Bosons at fillings 1/2, 2 and 30 of the lowest Landau level, with V₀ = 1, V₄ = 0.5 and V₆ = 0.1

Spinless bosons on the infinite plane are confined to the lowest Landau level, with ν particles per flux quantum. A pair with relative angular momentum m costs Vₘ, with V₀ = 1, V₄ = 0.5 and V₆ = 0.1, and all others zero. We bound e, the least energy per particle, in this projected model.

Bounds are rounded outwards: lower ones down, and upper ones (the trial states' energies) up. Gaps and percentages come from the printed numbers.

The guiding centres Rⱼ have a structure factor s = ⟨|Σⱼ exp(ik·Rⱼ)|²⟩/N ≥ 0, averaged over angles and without the mean density's peak. Write x = k² and [f] = ∫s f exp(−x/2) dx. A particle has on average aₘ = 2ν − 2(−1)ᵐ + [Lₘ] ≥ 0 partners of relative angular momentum m, with Laguerre's Lₘ(x). The statistics make aₘ = 0 for odd m. With U = L₀ + 0.5L₄ + 0.1L₆ = 8/5 − (13/5)x + (9/4)x² − (2/3)x³ + (1/12)x⁴ − (1/200)x⁵ + (1/7200)x⁶, e = ½ΣVₘaₘ = 1.6ν − 1.6 + [U]/2. Since s ≥ 0, any W ≤ U has [W] ≤ [U]. A certificate is a W whose moment the constraints bound from below. Interval arithmetic proves each inequality for all x > 0.

ν = 1/2. No short certificate was found that gains much.

ν = 2.
W = 0.12L₁ − 0.13L₃ + 0.29L₄ − 0.14L₅ = 0.14 − 0.19x − 0.05x²/2 + 0.37x³/6 − 0.41x⁴/24 + 0.14x⁵/120 ≤ U

x | 0.5 | 1 | 2 | 4 | 6.8 | 10 | 15
U | 0.784 | 0.662 | 1.249 | 1.316 | −2.448 | 6.156 | 223
W | 0.045 | −0.029 | −0.083 | −0.252 | −2.482 | 3.240 | 221

So [W] = 0.88 − 0.28ν + 0.29a₄, and e ≥ 1.6 + 0.16 = 1.76.

ν = 30.
W = 0.67L₁ − 0.31L₃ − 0.31L₅ = 0.05 + 1.81x − 4.03x²/2 + 3.41x³/6 − 1.55x⁴/24 + 0.31x⁵/120 ≤ U

x | 0.5 | 1 | 2 | 4 | 7.2 | 10 | 19.7
U | 0.784 | 0.662 | 1.249 | 1.316 | −2.760 | 6.156 | 1560
W | 0.518 | 0.351 | −0.794 | −2.465 | −2.821 | −2.517 | 1540

So [W] = −0.1 − 0.1ν, and e ≥ 46.4 − 1.55 = 44.85.

From above, a condensate with one vortex in each cell of area 2π has e = νΣU(G²) exp(−G²/2), over all reciprocal vectors. The triangular lattice's first shells, of six each, have G² = 4π/√3 times 1, 3 and 4, where U = −2.787, 3182 and 24680. The table sums all shells, unrounded. Laughlin's 1/p state has aₘ = 0 for m < p, so its energy is at most the largest that the constraints then allow.

State | ν = 1/2 | ν = 2 | ν = 30
triangular vortex lattice | 0.795 | 3.18 | 47.65
square vortex lattice | 0.954 | 3.82 | 57.20
Laughlin fluid | 1.295 (1/2) | – | –
domains of Laughlin's 1/2 and a vortex lattice | – | 3.50 (lattice at ν = 9/4) | –

Optimized lower bounds follow, first from the pair constraints up to a given m, and last with one group of them left out.

Constraints | ν = 1/2 | ν = 2 | ν = 30 | Time
m ≤ 6 | 0 | 1.78 | 45.34 | 0.02 s
m ≤ 7 | 0 | 1.78 | 45.34 | 0.02 s
m ≤ 11 | 0 | 2.11 | 46.50 | 0.04 s
m ≤ 15 | 0 | 2.13 | 46.55 | 0.06 s
m ≤ 19 | 0 | 2.13 | 46.55 | 0.06 s
m ≤ 19 without the statistics' zeros | 0 | 1.29 | 37.53 | –
m ≤ 19 without aₘ ≥ 0 | −0.818 | 1.56 | 46.03 | –

With gaps relative to the best trial energy:
At ν = 1/2, 0 ≤ e ≤ 0.795 (100%); these constraints give only the trivial lower bound.
At ν = 2, 2.13 ≤ e ≤ 3.18 (33%).
At ν = 30, 46.55 ≤ e ≤ 47.65 (2.3%).

The first amplitudes at the relaxations' optima are uncertified, and 0 means under 0.0005. They're left out for ν = 1/2.

m | 0 | 2 | 4 | 6
ν = 2: aₘ with pair constraints | 3.03 | 13.55 | 0 | 12.36
in the best trial state | 4.64 | 12.26 | 0 | 17.14
ν = 30: aₘ with pair constraints | 67.96 | 185.28 | 0 | 251.56
in the best trial state | 69.58 | 183.94 | 0 | 257.13